How much do the electrons of Md¹⁴⁺ repel?

The mendelevium ion Md¹⁴⁺ has 87 electrons and a fixed nucleus, with H = Σᵢ(−½∇ᵢ² − 101/rᵢ) + W (continuum, nonrelativistic, atomic units), where W sums 1/rᵢⱼ over 3741 pairs. Bound ⟨W⟩ and ⟨Σ1/rᵢ⟩ in an exact ground state, of energy E.

Bounds are rounded outwards (lower ones down, upper ones up). The gap and percentages come from the printed numbers.

The Hartree–Fock determinant [Xe] 4f¹⁴ 5d¹⁰ 5f⁹ ⁶H° gives E ≤ −31974. So for any number t, a lower bound L on H + tW gives, in the ground state, t⟨W⟩ ≥ L − E ≥ L + 31974. Smearing the 87 electrons to Gaussians of width s lowers their repulsion, and their difference from a screening charge (charges q shaped like exp(−r²/a²)) has a positive Coulomb energy. Dropping that square gives Onsager's inequality W ≥ Σᵢu(rᵢ) − D, with u(r) = maxₛ[Σq erf(r/√(a² + s²))/r − 1/(√(2π)s)] and D = ΣΣqq′/√(π(a² + a′²)). That leaves independent electrons, whose lowest levels we add up. At t = 0, (q, a) = (3.2, 0.019), (13.1, 0.069), (33.6, 0.2), (36.8, 0.57) gives D ≤ 11509.49 (the unrounded sum of self-energies near 215, 992, 2252, 948 and cross terms near 661, 604, 233, 2348, 947, 2310). At a few radii, with one term for each Gaussian and the smeared electron's self-energy last, adding the terms as rounded:

r | best s | u(r) | screened charge 101 − ru
0.01 | 0.011 | 154 + 210 + 189 + 73 − 36 = 590 | 95.1
0.03 | 0.016 | 97 + 197 + 188 + 73 − 25 = 530 | 85.1
0.1 | 0.034 | 32.0 + 122.4 + 172.8 + 72.0 − 11.7 = 387.5 | 62.3
0.3 | 0.082 | 10.7 + 43.7 + 106.4 + 66.1 − 4.9 = 222.0 | 34.4
1 | 0.30 | 3.20 + 13.10 + 33.60 + 35.77 − 1.33 = 84.34 | 16.7

Lower bounds on the filled levels of −½∇² − 101/r + u are 1s² −4526.14, 2s² −814.26, 2p⁶ −792.94, 3s² −220.81, 3p⁶ −209.61, 3d¹⁰ −188.04, 4s² −66.58, 4p⁶ −61.11, 4d¹⁰ −50.69, 4f¹⁴ −36.02, 5s² −22.31, 5p⁶ −19.98, 5d¹⁰ −15.75, 5f⁹ −10.43, so E ≥ −20944.99 − 11509.49 ≥ −32455. That gap, 481 or 1.5% of the upper bound's size, gets divided by t, so t can't be small, while a large t distorts the atom.

The ground state's kinetic energy is |E| (virial theorem), so rescaling it gives the sharper 2|E| − t⟨W⟩ ≤ 2√(|E||L|). As |E| − √(|E||L|) grows with |E| here, 31974 may stand for |E|. The table shows both versions.

t | L | ⟨W⟩, plain | ⟨W⟩, rescaled
−1 | −46313 | ≤ 14339 | ≤ 13015
−0.95 | −45489 | ≤ 14227 | ≤ 12976
−0.7 | −41565 | ≤ 13702 | ≤ 12805
−0.5 | −38672 | ≤ 13396 | ≤ 12760
−0.3 | −36005 | ≤ 13437 | ≤ 13038
−0.2 | −34760 | ≤ 13930 | ≤ 13640
−0.1 | −33575 | ≤ 16010 | ≤ 15815
0.07 | −31713 | ≥ 3728 | ≥ 3736
0.15 | −30915 | ≥ 7060 | ≥ 7119
0.2 | −30442 | ≥ 7660 | ≥ 7754
0.3 | −29557 | ≥ 8056 | ≥ 8214
0.5 | −28047 | ≥ 7854 | ≥ 8111
0.7 | −26888 | ≥ 7265 | ≥ 7580

At t = −0.5, with u and D multiplied by 0.5, (q, a) = (2.6, 0.017), (10.8, 0.056), (30.6, 0.15), (42.7, 0.35) gives 0.5D ≤ 7360.38 (the unrounded sum of self-energies near 79.3, 415, 1245, 1039 and cross terms near 271, 297, 179, 1165, 734, 1936) and, per electron, the lower bounds 1s² −4770.76, 2s² −1007.79, 2p⁶ −995.65, 3s² −364.78, 3p⁶ −357.86, 3d¹⁰ −344.65, 4s² −170.89, 4p⁶ −167.01, 4d¹⁰ −159.62, 4f¹⁴ −149.34, 5s² −96.47, 5p⁶ −94.33, 5d¹⁰ −90.31, 5f⁹ −84.86, so H + tW ≥ −31310.78 − 7360.38 ≥ −38672. Hence ⟨W⟩ ≤ 2(31974 − √(31974 × 38672))/(−0.5) ≤ 12760.

At t = 0.3, with u and D multiplied by 1.3, (q, a) = (4.1, 0.022), (16.6, 0.085), (36.6, 0.28), (21.6, 0.94) gives 1.3D ≤ 11660.49 (the unrounded sum of self-energies near 396, 1681, 2481, 257 and cross terms near 1137, 784, 138, 3046, 557, 1182) and, per electron, the lower bounds 1s² −4426.43, 2s² −742.79, 2p⁶ −716.33, 3s² −174.62, 3p⁶ −161.56, 3d¹⁰ −136.61, 4s² −36.72, 4p⁶ −31.01, 4d¹⁰ −20.37, 4f¹⁴ −6.03, 5s² −4.84, 5p⁶ −2.95, 19 at the edge of the continuum −0.01, so H + tW ≥ −17896.31 − 11660.49 ≥ −29557. Hence ⟨W⟩ ≥ 2(31974 − √(31974 × 29557))/0.3 ≥ 8214.

So 8214 ≤ ⟨W⟩ ≤ 12760, around the determinant's 11146. The width is 41% of that value and 9.5 times the energy gap, and rescaling removed 15% of the plain interval. The virial theorem also gives 101⟨Σ1/rᵢ⟩ = ⟨W⟩ + 2|E|, so ⟨Σ1/rᵢ⟩ is between (8214 + 63948)/101 ≥ 714 and (12760 + 64910)/101 ≤ 770. The determinant has 2 × 100.4 + 2 × 23.9 + 6 × 24.0 + 2 × 9.5 + 6 × 9.5 + 10 × 9.4 + 2 × 4.4 + 6 × 4.3 + 10 × 4.2 + 14 × 4.0 + 2 × 2.1 + 6 × 2.0 + 10 × 1.8 + 9 × 1.5 ≈ 743, subshell by subshell. The ratio of repulsion to nuclear attraction, ⟨W⟩/(⟨W⟩ + 2|E|), lies between 0.112 and 0.167.